Is there a gap in a qutrit chain with the moves 02 ↔ 20 and 12 ↔ 21?

Each site of an infinite chain has the states |0⟩, |1⟩, |2⟩, and H = Σhᵢ, where hᵢ acts on 2 consecutive sites as P₁ + P₂ + (1/2)P₃, with orthogonal projectors on
P₁: |02⟩ − |20⟩
P₂: |12⟩ − 2|21⟩
P₃: |01⟩
Bound Δ, the infimum of the positive spectrum over all finite defects and domain walls between zero-energy states.

Lower bounds on the levels εₘ are rounded down.

The moves conserve the counts N(1) and N(2). Up to period 3, the repeating patterns on which no term acts are 0, 1 and 2.

On 3 sites, h₁+h₂ splits the strings on which it acts into connected classes:
001 (and 3 more with this spectrum): 1/2
002 020 200 (and 1 more with this spectrum): [[1,−1,0], [−1,2,−1], [0,−1,1]]/2, eigenvalues 0, 1/2, 3/2
012 021 201: [[7,−4,0], [−4,13,−5], [0,−5,10]]/10, characteristic polynomial 40x³ − 120x² + 100x − 23, eigenvalues 0.385, 0.842, 1.77
102 120 210: [[5,−5,0], [−5,7,−4], [0,−4,8]]/10, characteristic polynomial x(10x² − 20x + 9), eigenvalues 0, (10 − √10)/10, (10 + √10)/10
112 121 211 (and 1 more with this spectrum): [[1,−2,0], [−2,5,−2], [0,−2,4]]/5, eigenvalues 0, 3/5, 7/5

Lower bounds. Let εₘ be the least nonzero level of m consecutive terms with open ends. Terms more than 1 apart commute, so their products are ≥ 0, and ‖h‖ ≤ 1. Squaring the block and adding its translates, as Knabe did, then gives Δ ≥ (mεₘ − 1)/(m − 1), which no length below makes positive. A semidefinite program also looks for a γ for which H² − γH splits into positive m-term pieces and positive distant products, so Δ ≥ γ.
m | largest matrix | εₘ ≥ | in the class of | unknowns in the program | γ | seconds
2 | 3 | 0.3851 | 012 | 3 | none | 0.01
3 | 6 | 0.2928 | 0002 | 25 | none | 0.02
4 | 10 | 0.1909 | 00002 | 153 | none | 0.06
5 | 20 | 0.1339 | 000002 | – | not run | 0.05
6 | 35 | 0.0990 | 0000002 | – | not run | 0.1
7 | 70 | 0.0761 | 00000002 | – | not run | 0.3

Upper bounds. H maps a finite defect in such patterns only to other shapes and positions of it, and any positive level among these is at least Δ (z is the Bloch phase per step, tried at ±1). A search of hundreds of defects for low levels gave these examples:
- …000 111… cannot move. On it H = 1/2.
- …111 2 111… only hops, in steps of 1. On it 5H = 5 − 2z − 2z⁻¹. At z = 1 this is 1/5.
- …000 2 000… only hops, in steps of 1. On it 2H = 2 − z − z⁻¹. Its rank is 0 at z = 1 but 1 at z = −1. So a band rises continuously from zero, as about 0.50 times the squared change in wave number.

Hence Δ = 0, and no block of any length could give a positive bound.